Ising model on the triangular lattice: how to share the energy among clusters

The infinite triangular lattice consists of the integer points (x, y), with metric R² = x² + xy + y². Each site has a spin σ = ±1, and H = Σ J σᵢσⱼ − Σ h σᵢ, counting each pair once, with couplings labelled by symmetry class.

class | R² | example | pairs per site
1 | 1 | (0,0) to (1,0) | 3
2 | 3 | (0,0) to (1,1) | 3

Bound the ground-state energy per site, E₀, for (J₁, J₂, h) = (1, −1, 2), (5, 1, 15) and (4, 1, 4).

Lower bounds given as decimals are rounded down. Gaps come from the printed bounds.

With spatial averages M = ⟨σ⟩ and C = ⟨σᵢσⱼ⟩, the energy per site is E = 3J₁C₁ + 3J₂C₂ − hM. If a cluster's energy ε averages to E over its symmetry images, then E₀ ≥ min ε. Equal shares divide each coefficient by the number of such terms in the cluster. Optimized shares, from a linear program, move weight between terms that are congruent under the lattice's symmetries. Consistent marginals also allow differences of congruent products that are not in H, which average to zero too. Every bound is checked exactly on all states. The clusters need not be nested, and a site's letter also stands for its value.

sites | cluster | terms in M, C₁, C₂ | states up to symmetry
7 | a (1,0), b (2,0), c (0,1), d (1,1), e (2,1), f (0,2), g (1,2) | 7, 12, 6 | 26
8 | a (1,−1), b (0,0), c (1,0), d (2,0), e (−1,1), f (0,1), g (1,1), k (0,2) | 8, 13, 7 | 84
10 | a (1,−1), b (2,−1), c (0,0), d (1,0), e (2,0), f (0,1), g (1,1), k (2,1), l (0,2), m (1,2) | 10, 19, 11 | 312
13 | a (2,−1), b (0,0), c (1,0), d (2,0), e (3,0), f (0,1), g (1,1), k (2,1), l (−1,2), m (0,2), o (1,2), p (2,2), r (0,3) | 13, 24, 18 | 828

The 7-site cluster can be checked by hand. The table below lists its states up to symmetry, with their sums of the terms in M, C₁, C₂, and their energies.
For (1, −1, 2), equal shares for (M, C₁, C₂) are (−2/7, 1/4, −1/2), which gives ε₁ ≥ −67/14. Adding −(5/252)(ab + ac + be + cf + eg + fg) + (5/252)(ad + bd + cd + de + df + dg), which averages to 0, gives ε₁′ ≥ −14/3.
For (5, 1, 15), equal shares are (−15/7, 5/4, 1/2), which gives ε₂ ≥ −57/7. Adding (9/112)(a + b + c + e + f + g) − (27/56)d − (1/16)(ab + ac + be + cf + eg + fg) + (1/16)(ad + bd + cd + de + df + dg), which averages to 0, gives ε₂′ ≥ −15/2.
For (4, 1, 4), equal shares are (−4/7, 1, 1/2), which gives ε₃ ≥ −39/7. Adding (1/14)(a + b + c + e + f + g) − (3/7)d, which averages to 0, gives ε₃′ ≥ −5.

abcdefg | sums of its terms | 28ε₁ | 63ε₁′ | 28ε₂ | 4ε₂′ | 14ε₃ | ε₃′
+++++++ | 7, 12, 6 | −56 | −126 | 84 | 12 | 154 | 11
++++++− | 5, 6, 2 | −26 | −56 | −62 | −9 | 58 | 4
+++++−− | 3, 4, −2 | 32 | 72 | −68 | −11 | 18 | 1
++++−−+ | 3, 0, 2 | −52 | −112 | −152 | −22 | −10 | −1
++++−−− | 1, 2, −2 | 34 | 74 | −18 | −5 | 6 | 0
+++−+++ | 5, 0, 6 | −124 | −294 | −216 | −30 | 2 | 1
+++−++− | 3, −2, 2 | −66 | −156 | −222 | −30 | −38 | −2
+++−+−− | 1, 0, −2 | 20 | 40 | −88 | −11 | −22 | −1
+++−−−+ | 1, −4, 2 | −64 | −144 | −172 | −22 | −50 | −3
+++−−−− | −1, 2, −2 | 50 | 110 | 102 | 16 | 22 | 2
++−+−++ | 3, 0, −2 | 4 | 14 | −208 | −30 | −38 | −3
++−+−+− | 1, −2, −2 | 6 | 16 | −158 | −24 | −50 | −4
++−+−−− | −1, 0, −2 | 36 | 76 | 32 | 1 | −6 | −1
++−−−++ | 1, −4, −2 | −8 | −18 | −228 | −30 | −78 | −5
++−−−+− | −1, −2, −2 | 22 | 52 | −38 | −3 | −34 | −2
++−−−−− | −3, 4, −2 | 80 | 180 | 292 | 43 | 66 | 5
+−−+++− | 1, −6, 6 | −134 | −294 | −186 | −27 | −50 | −4
+−−++−− | −1, −4, 2 | −48 | −108 | −52 | −10 | −34 | −3
+−−+−−+ | −1, −4, −2 | 8 | 18 | −108 | −18 | −62 | −5
+−−+−−− | −3, −2, 2 | −18 | −48 | 138 | 15 | 10 | 0
+−−−++− | −1, −6, 6 | −118 | −258 | −66 | −6 | −34 | −2
+−−−+−− | −3, 0, 2 | −4 | −4 | 208 | 32 | 38 | 3
+−−−−−+ | −3, 0, −2 | 52 | 122 | 152 | 24 | 10 | 1
+−−−−−− | −5, 6, 2 | 54 | 124 | 538 | 78 | 138 | 10
−−−+−−− | −5, 0, 6 | −44 | −114 | 384 | 48 | 82 | 5
−−−−−−− | −7, 12, 6 | 56 | 126 | 924 | 132 | 266 | 19

For (1, −1, 2), take σ = −1 only where x − y ≡ 0 mod 3 (3-site √3×√3 cell). Its moments (M, C₁, C₂) are (1/3, −1/3, 1), so E₀ ≤ −14/3. The table gives a lowest state of each cluster under equal shares, and its lower bounds. Gaps, in brackets, are relative to the ordering energy (a uniformly random configuration’s energy minus this one’s), 14/3. Consistent marginals gain nothing over optimized shares on these clusters.

sites | lowest state | equal | optimized
7 | +−−+++− | −67/14 (2.6%) | −14/3
8 | +−++++−+ | −61/13 (0.55%) | −14/3
10 | −+++−−+++− | −458/95 (3.3%) | −14/3
13 | +++−+−++++−++ | −251/52 (3.4%) | −14/3

So E₀ = −14/3. On 7 sites equal shares pick +−−+++−, which, averaged over the cluster's symmetries, gives ⟨ad⟩ = 0 but ⟨ab⟩ = −1, although these are congruent.

For (5, 1, 15), take σ = −1 only at (0,0), with periods (2,0), (0,2) (4-site 2×2 cell). Its moments are (1/2, 0, 0), so E₀ ≤ −15/2. Gaps, in brackets, are relative to the ordering energy, 15/2. Consistent marginals gain nothing over optimized shares on these clusters.

sites | lowest state | equal | optimized
7 | ++−−−++ | −57/7 (8.6%) | −15/2
8 | ++−++−++ | −2073/182 (52%) | −15/2
10 | +++−++−+++ | −8.972 (20%) | −15/2
13 | ++−+−+−+−+−++ | −123/13 (26%) | −15/2

So E₀ = −15/2. On 7 sites equal shares pick ++−−−++, which gives ⟨d⟩ = −1 but ⟨a⟩ = 1/3.

For (4, 1, 4), take σ = −1 only where y ≡ 0 mod 2 (2-site cell). Its moments are (0, −1/3, −1/3), so E₀ ≤ −5. Gaps, in brackets, are relative to the ordering energy, 5. Consistent marginals gain nothing over optimized shares on these clusters.

sites | lowest state | equal | optimized
7 | ++−−−++ | −39/7 (11%) | −5
8 | +−+−+−+− | −537/91 (18%) | −5
10 | −++−++−++− | −5.322 (6.4%) | −5
13 | ++−+−+−+−+−++ | −77/13 (18%) | −5

So E₀ = −5.

The linear programs for the two largest clusters took 0.2 s on 10 sites and 0.5 s on 13 sites.